Is there a gap in a four-state chain with the moves 02 ↔ 20, 03 ↔ 11 ↔ 30 and 12 ↔ 21?

Each site of an infinite chain has the states |0⟩, |1⟩, |2⟩, |3⟩, and H = Σhᵢ, where hᵢ acts on 2 consecutive sites as P₁ + P₂ + P₃ + P₄, with orthogonal projectors on
P₁: 2|02⟩ − 3|20⟩
P₂: 3|03⟩ − |11⟩ + |30⟩
P₃: |12⟩ − |21⟩
P₄: the span of |10⟩, |13⟩
Bound Δ, the infimum of the positive spectrum over all finite defects and domain walls between zero-energy states.

All bounds are rounded outwards (lower ones down, upper ones up).

The moves conserve the counts N(2) and N(1) + 2N(3). Up to period 3, the repeating patterns on which no term acts are 0, 2, 3, 23, 223 and 233.

On 3 sites, h₁+h₂ splits the strings on which it acts into connected classes. Those with the lowest nonzero levels are:
002 020 200 (and 1 more with this spectrum): [[4,−6,0], [−6,13,−6], [0,−6,9]]/13, eigenvalues 0, 7/13, 19/13
003 011 030 110 300 (and 1 more with this spectrum): [[9,−3,3,0,0], [−3,1,−1,0,0], [3,−1,10,−3,3], [0,0,−3,12,−1], [0,0,3,−1,1]]/11, characteristic polynomial x²(x − 1)(121x² − 242x + 101), eigenvalues 0 (×2), (11 − 2√5)/11, 1, (11 + 2√5)/11
012 021 201: [[13,−13,0], [−13,21,−12], [0,−12,18]]/26, characteristic polynomial x(13x² − 26x + 11), eigenvalues 0, (13 − √26)/13, (13 + √26)/13
the 9 strings connected to 023: eigenvalues 0 (×3), 0.197, 0.483, 0.849, 1.15, …
031 103 111 130 301: [[9,0,−3,0,3], [0,20,−3,3,0], [−3,−3,2,−1,−1], [0,3,−1,12,0], [3,0,−1,0,1]]/11, characteristic polynomial x(x − 1)²(121x² − 242x + 10), eigenvalues 0, (11 − √111)/11, 1 (×2), (11 + √111)/11
122 212 221: [[1,−1,0], [−1,2,−1], [0,−1,1]]/2, eigenvalues 0, 1/2, 3/2
123 213: [[1,−1], [−1,3]]/2, characteristic polynomial 2x² − 4x + 1, eigenvalues (2 − √2)/2, (2 + √2)/2

Lower bounds. Let εₘ be the least nonzero level of m consecutive terms with open ends. Terms more than 1 apart commute, so their products are ≥ 0, and ‖h‖ ≤ 1. Squaring the block and adding its translates, as Knabe did, then gives Δ ≥ (mεₘ − 1)/(m − 1), which no length below makes positive. A semidefinite program also looks for a γ for which H² − γH splits into positive m-term pieces and positive distant products, so Δ ≥ γ.
m | largest matrix | εₘ ≥ | in the class of | unknowns in the program | γ | seconds
2 | 9 | 0.0422 | 031 | 5 | fails (≈ −0.33) | 0.04
3 | 20 | 0.0269 | 0231 | 74 | fails (≈ −0.053) | 0.1
4 | 75 | 0.0186 | 02231 | – | not run | 0.1
5 | 225 | 0.0137 | 022231 | – | not run | 0.5

Upper bounds. H maps a finite defect in such patterns only to other shapes and positions of it, and any positive level among these is at least Δ (z is the Bloch phase per step, tried at ±1). A search of hundreds of defects for low levels gave these examples:
- …000 3 000… and …000 11 000… form a closed class, which travels in steps of 1. On it 11H = [[10+3z+3z⁻¹,−3−z⁻¹], [−3−z,12]]. At z = −1 the lowest level is (8 − 2√5)/11 ≤ 0.3208.
- …000 2 000… only hops, in steps of 1. On it 13H = 13 − 6z − 6z⁻¹. At z = 1 this is 1/13.
- …222 1 222… only hops, in steps of 1. On it 2H = 2 − z − z⁻¹. Its rank is 0 at z = 1 but 1 at z = −1. So a band rises continuously from zero, as about 0.50 times the squared change in wave number.

Hence Δ = 0, and no block of any length could give a positive bound.